Pair creation of bosons on a graph of six sites and seven bonds

The a are boson annihilation operators. Enclose the lowest eigenvalue E₀ of
  (a) H = 18a₁†a₁ + 18a₂†a₂ + 18a₃†a₃ + 13a₄†a₄ + 18a₅†a₅ + 18a₆†a₆ + (a₁a₂ + 3a₁a₃ + 3a₂a₃ + 3a₃a₄ + 3a₃a₅ + 3a₃a₆ + a₅a₆ + h.c.)
  (b) H = 8a₁†a₁ + 8a₂†a₂ + 10a₃†a₃ + 8a₄†a₄ + 8a₅†a₅ + 8a₆†a₆ + (a₁a₂ + a₁a₃ + a₂a₃ + 4a₃a₄ + a₃a₅ + a₃a₆ + a₅a₆ + h.c.)
  (c) H = 9a₁†a₁ + 9a₂†a₂ + 7a₃†a₃ + 7a₄†a₄ + 9a₅†a₅ + 9a₆†a₆ + (4a₁a₂ + a₁a₃ + a₂a₃ + 3a₃a₄ + a₃a₅ + a₃a₆ + 4a₅a₆ + h.c.)

Bounds are rounded outwards (lower ones down, upper ones up). Percentages come from the rounded numbers as printed.

(a) Write |A|² for A†A, and share each pair term between the squares of its two sites:
  |34a₁ + a₂† + 3a₃†|² = 10 + 1156a₁†a₁ + a₂†a₂ + 9a₃†a₃ + (34a₁a₂ + 102a₁a₃ + 3a₃†a₂ + h.c.)
  |a₁† + 34a₂ + 3a₃†|² = 10 + a₁†a₁ + 1156a₂†a₂ + 9a₃†a₃ + (34a₁a₂ + 3a₃†a₁ + 102a₂a₃ + h.c.)
  |3a₁† + 3a₂† + 34a₃ + 4a₄† + 3a₅† + 3a₆†|² = 52 + 9a₁†a₁ + 9a₂†a₂ + 1156a₃†a₃ + 16a₄†a₄ + 9a₅†a₅ + 9a₆†a₆ + (9a₂†a₁ + 102a₁a₃ + 12a₄†a₁ + 9a₅†a₁ + 9a₆†a₁ + 102a₂a₃ + 12a₄†a₂ + 9a₅†a₂ + 9a₆†a₂ + 136a₃a₄ + 102a₃a₅ + 102a₃a₆ + 12a₅†a₄ + 12a₆†a₄ + 9a₆†a₅ + h.c.)
  |a₃† + 12a₄|² = 1 + a₃†a₃ + 144a₄†a₄ + (12a₃a₄ + h.c.)
  |3a₃† + 34a₅ + a₆†|² = 10 + 9a₃†a₃ + 1156a₅†a₅ + a₆†a₆ + (102a₃a₅ + 3a₆†a₃ + 34a₅a₆ + h.c.)
  |3a₃† + a₅† + 34a₆|² = 10 + 9a₃†a₃ + a₅†a₅ + 1156a₆†a₆ + (3a₅†a₃ + 102a₃a₆ + 34a₅a₆ + h.c.)
Subtracting these from H with weights 1/68, 1/68, 1/68, 1/12, 1/68, 1/68 leaves R, where
  204R = −293 + 174a₁†a₁ + 174a₂†a₂ + 79a₃†a₃ + 156a₄†a₄ + 174a₅†a₅ + 174a₆†a₆ − (27a₂†a₁ + 9a₃†a₁ + 36a₄†a₁ + 27a₅†a₁ + 27a₆†a₁ + 9a₃†a₂ + 36a₄†a₂ + 27a₅†a₂ + 27a₆†a₂ + 9a₅†a₃ + 9a₆†a₃ + 36a₅†a₄ + 36a₆†a₄ + 27a₆†a₅ + h.c.).
Its quadratic part is diagonally dominant, hence nonnegative, so E₀ ≥ −293/204 ≥ −1.4363.

For an upper bound, take (12 − a₁†a₃† − a₂†a₃† − a₃†a₄† − a₃†a₅† − a₃†a₆†)|0⟩. With amplitudes v₀ and vᵢⱼ, pair couplings g and frequencies ω, the energy is 2v₀Σ gᵢⱼvᵢⱼ + Σ (ωᵢ + ωⱼ)vᵢⱼ² over the squared norm. So ⟨H⟩ = [24·(−15) + 36 + 36 + 31 + 36 + 36]/149 = −185/149 ≤ −1.2416.

Hence −1.4363 ≤ E₀ ≤ −1.2416, a gap of 16% of the trial energy's depth below the vacuum (at 0). Numerically (uncertified) E₀ ≈ −1.3996, so the upper bound has 81% of the slack.

(b) Take
  |14a₁ + a₂† + a₃†|² = 2 + 196a₁†a₁ + a₂†a₂ + a₃†a₃ + (14a₁a₂ + 14a₁a₃ + a₃†a₂ + h.c.)
  |a₁† + 14a₂ + a₃†|² = 2 + a₁†a₁ + 196a₂†a₂ + a₃†a₃ + (14a₁a₂ + a₃†a₁ + 14a₂a₃ + h.c.)
  |a₁† + a₂† + 18a₃ + 4a₄† + a₅† + a₆†|² = 20 + a₁†a₁ + a₂†a₂ + 324a₃†a₃ + 16a₄†a₄ + a₅†a₅ + a₆†a₆ + (a₂†a₁ + 18a₁a₃ + 4a₄†a₁ + a₅†a₁ + a₆†a₁ + 18a₂a₃ + 4a₄†a₂ + a₅†a₂ + a₆†a₂ + 72a₃a₄ + 18a₃a₅ + 18a₃a₆ + 4a₅†a₄ + 4a₆†a₄ + a₆†a₅ + h.c.)
  |2a₃† + 7a₄|² = 4 + 4a₃†a₃ + 49a₄†a₄ + (14a₃a₄ + h.c.)
  |a₃† + 14a₅ + a₆†|² = 2 + a₃†a₃ + 196a₅†a₅ + a₆†a₆ + (14a₃a₅ + a₆†a₃ + 14a₅a₆ + h.c.)
  |a₃† + a₅† + 14a₆|² = 2 + a₃†a₃ + a₅†a₅ + 196a₆†a₆ + (a₅†a₃ + 14a₃a₆ + 14a₅a₆ + h.c.)
Subtracting these from H with weights 1/28, 1/28, 1/36, 1/7, 1/28, 1/28 leaves R, where
  252R = −356 + 236a₁†a₁ + 236a₂†a₂ + 72a₃†a₃ + 140a₄†a₄ + 236a₅†a₅ + 236a₆†a₆ − (7a₂†a₁ + 9a₃†a₁ + 28a₄†a₁ + 7a₅†a₁ + 7a₆†a₁ + 9a₃†a₂ + 28a₄†a₂ + 7a₅†a₂ + 7a₆†a₂ + 9a₅†a₃ + 9a₆†a₃ + 28a₅†a₄ + 28a₆†a₄ + 7a₆†a₅ + h.c.).
Its quadratic part is diagonally dominant, hence nonnegative, so E₀ ≥ −89/63 ≥ −1.4127.

For an upper bound, take (15 − a₁†a₂† − a₁†a₃† − a₂†a₃† − 3a₃†a₄† − a₃†a₅† − a₃†a₆† − a₅†a₆†)|0⟩. So ⟨H⟩ = [30·(−18) + 16 + 18 + 18 + 18·9 + 18 + 18 + 16]/240 = −137/120 ≤ −1.1416.

Hence −1.4127 ≤ E₀ ≤ −1.1416, a gap of 24% of the trial energy's depth below the vacuum (at 0). Numerically E₀ ≈ −1.3174, so the upper bound has 65% of the slack.

(c) Take
  |16a₁ + 4a₂† + a₃†|² = 17 + 256a₁†a₁ + 16a₂†a₂ + a₃†a₃ + (64a₁a₂ + 16a₁a₃ + 4a₃†a₂ + h.c.)
  |4a₁† + 16a₂ + a₃†|² = 17 + 16a₁†a₁ + 256a₂†a₂ + a₃†a₃ + (64a₁a₂ + 4a₃†a₁ + 16a₂a₃ + h.c.)
  |a₁† + a₂† + 12a₃ + 3a₄† + a₅† + a₆†|² = 13 + a₁†a₁ + a₂†a₂ + 144a₃†a₃ + 9a₄†a₄ + a₅†a₅ + a₆†a₆ + (a₂†a₁ + 12a₁a₃ + 3a₄†a₁ + a₅†a₁ + a₆†a₁ + 12a₂a₃ + 3a₄†a₂ + a₅†a₂ + a₆†a₂ + 36a₃a₄ + 12a₃a₅ + 12a₃a₆ + 3a₅†a₄ + 3a₆†a₄ + a₆†a₅ + h.c.)
  |a₃† + 4a₄|² = 1 + a₃†a₃ + 16a₄†a₄ + (4a₃a₄ + h.c.)
  |a₃† + 16a₅ + 4a₆†|² = 17 + a₃†a₃ + 256a₅†a₅ + 16a₆†a₆ + (16a₃a₅ + 4a₆†a₃ + 64a₅a₆ + h.c.)
  |a₃† + 4a₅† + 16a₆|² = 17 + a₃†a₃ + 16a₅†a₅ + 256a₆†a₆ + (4a₅†a₃ + 16a₃a₆ + 64a₅a₆ + h.c.)
Subtracting these from H with weights 1/32, 1/32, 1/24, 3/8, 1/32, 1/32 leaves R, where
  24R = −73 + 11a₁†a₁ + 11a₂†a₂ + 12a₃†a₃ + 15a₄†a₄ + 11a₅†a₅ + 11a₆†a₆ − (a₂†a₁ + 3a₃†a₁ + 3a₄†a₁ + a₅†a₁ + a₆†a₁ + 3a₃†a₂ + 3a₄†a₂ + a₅†a₂ + a₆†a₂ + 3a₅†a₃ + 3a₆†a₃ + 3a₅†a₄ + 3a₆†a₄ + a₆†a₅ + h.c.).
Its quadratic part is diagonally dominant, hence nonnegative, so E₀ ≥ −73/24 ≥ −3.0417.

For an upper bound, take (16 − 3a₁†a₂† − a₁†a₃† − a₂†a₃† − 3a₃†a₄† − a₃†a₅† − a₃†a₆† − 3a₅†a₆†)|0⟩. So ⟨H⟩ = [32·(−37) + 18·9 + 16 + 16 + 14·9 + 16 + 16 + 18·9]/287 = −670/287 ≤ −2.3344.

Hence −3.0417 ≤ E₀ ≤ −2.3344, a gap of 30% of the trial energy's depth below the vacuum (at 0). Numerically E₀ ≈ −2.8710, so the upper bound has 76% of the slack.